Sharing the kinetic energy among the terms of the potential −2/r + r³

In the continuum in three dimensions, H = −∇² + V(r) (ħ = 1, mass ½), with V(r) = −2/r + r³. Bound the lowest level E for ℓ = 1, ℓ = 3 and ℓ = 5 by splitting H into two one-term problems. Errors, in brackets, are relative to the kinetic energy.

Bounds are rounded outwards (lower ones down, upper ones up), and the scaled levels ε are rounded down. Errors come from the printed numbers.

Give each term a share x of T = −∇². The lowest level of a sum is at least the sum of the lowest levels, which by scaling are 4ε/x for −2/r and x^(3/5) ε for r³. Each ε is the level for coefficients of unit size. It depends on λ, where the centrifugal term is (λ² − ¼)/r². For −1/r, ε = −1/(1 + 2λ)². Validated node counts bound ε from below in the other cases. The best shares make ⟨T⟩ equal in the pieces' own ground states. Next, λ²/r² can have its own shares y, so that a piece's kinetic part is proportional to x(−d²/dr² − 1/(4r²)) + yλ²/r², and its own λ is λ√(y/x). The best y make the pieces agree on ⟨1/r²⟩ too. Moments are uncertified, as is a piece's slack, which is its energy in the true state minus its lowest level. Errors are measured from the middle of the true level's interval.

For ℓ = 1, λ = 1.5, and the true level has 4.31754 < E < 4.31755, ⟨T⟩ ≈ 4.15 and ⟨1/r²⟩ ≈ 1.13. With ε = −0.0625 and 6.19185, equal shares give −0.500 + 4.085, or E ≥ 3.58 (18%), and ⟨T⟩ ≈ 1.00 and 4.90. Shares 0.245 and 0.755 give −1.020 + 5.231, or E ≥ 4.21 (2.6%), with ⟨T⟩ ≈ 4.16 and 4.16, and ⟨1/r²⟩ ≈ 1.39 and 1.07. With both kinds of share:
term | x | y | own λ | ε | level | ⟨1/r²⟩ | share of slack
−2/r | 0.092 | 0.327 | 2.8279 | −0.0225729 | −0.9814 | 1.13 | 88%
r³ | 0.908 | 0.673 | 1.2914 | 5.59998 | 5.2849 | 1.13 | 12%
This sums to E ≥ 4.303 (0.35%), so y removes 86% of the error. The radial function r exp(−½(r/b)²) has ⟨H⟩ ≈ 2.5/b² − 1.504506/b + 4.51352b³. At b = 0.777 that is 4.14093 − 1.93630 + 2.11728, so E ≤ 4.3220 (0.11%).

For ℓ = 3, λ = 3.5, and the true level has 10.95093 < E < 10.95094, ⟨T⟩ ≈ 7.64 and ⟨1/r²⟩ ≈ 0.479. With ε = −0.015625 and 12.2734, equal shares give −0.125 + 8.097, or E ≥ 7.97 (39%), and ⟨T⟩ ≈ 0.250 and 9.72. Shares 0.0904 and 0.9096 give −0.6914 + 11.5951, or E ≥ 10.903 (0.63%), with ⟨T⟩ ≈ 7.65 and 7.65, and ⟨1/r²⟩ ≈ 0.546 and 0.474. With both kinds of share:
term | x | y | own λ | ε | level | ⟨1/r²⟩
−2/r | 0.024 | 0.107 | 7.3902 | −0.00401576 | −0.66929 | 0.478
r³ | 0.976 | 0.893 | 3.3479 | 11.7886 | 11.61802 | 0.479
This sums to E ≥ 10.9487 (0.029%), so y removes 95% of the error. The radial function r³ exp(−½(r/b)^2.1) has ⟨H⟩ ≈ 5.09237/b² − 1.09303/b + 8.547388b³. At b = 0.816 that is 7.64785 − 1.33950 + 4.64412, so E ≤ 10.9525 (0.020%).

For ℓ = 5, λ = 5.5, and the true level has 17.815490 < E < 17.815491, ⟨T⟩ ≈ 11.6 and ⟨1/r²⟩ ≈ 0.320. With ε = −1/144 and 18.9161, equal shares give −0.06 + 12.48, or E ≥ 12.4 (47%), and ⟨T⟩ ≈ 0.111 and 15.0. Shares 0.049 and 0.951 give −0.5669 + 18.3544, or E ≥ 17.787 (0.25%), with ⟨T⟩ ≈ 11.6 and 11.6, and ⟨1/r²⟩ ≈ 0.351 and 0.319. With both kinds of share:
term | x | y | own λ | ε | level | ⟨1/r²⟩
−2/r | 0.012 | 0.0549 | 11.764 | −0.00166215 | −0.554050 | 0.320
r³ | 0.988 | 0.9451 | 5.3793 | 18.5023 | 18.368762 | 0.320
This sums to E ≥ 17.81471 (0.0067%), so y removes 97% of the error. The radial function r⁵ exp(−½(r/b)^2.2) has ⟨H⟩ ≈ 8.471673/b² − 0.946289/b + 11.734104b³. At b = 0.856 that is 11.561699 − 1.105478 + 7.359888, so E ≤ 17.81611 (0.0053%).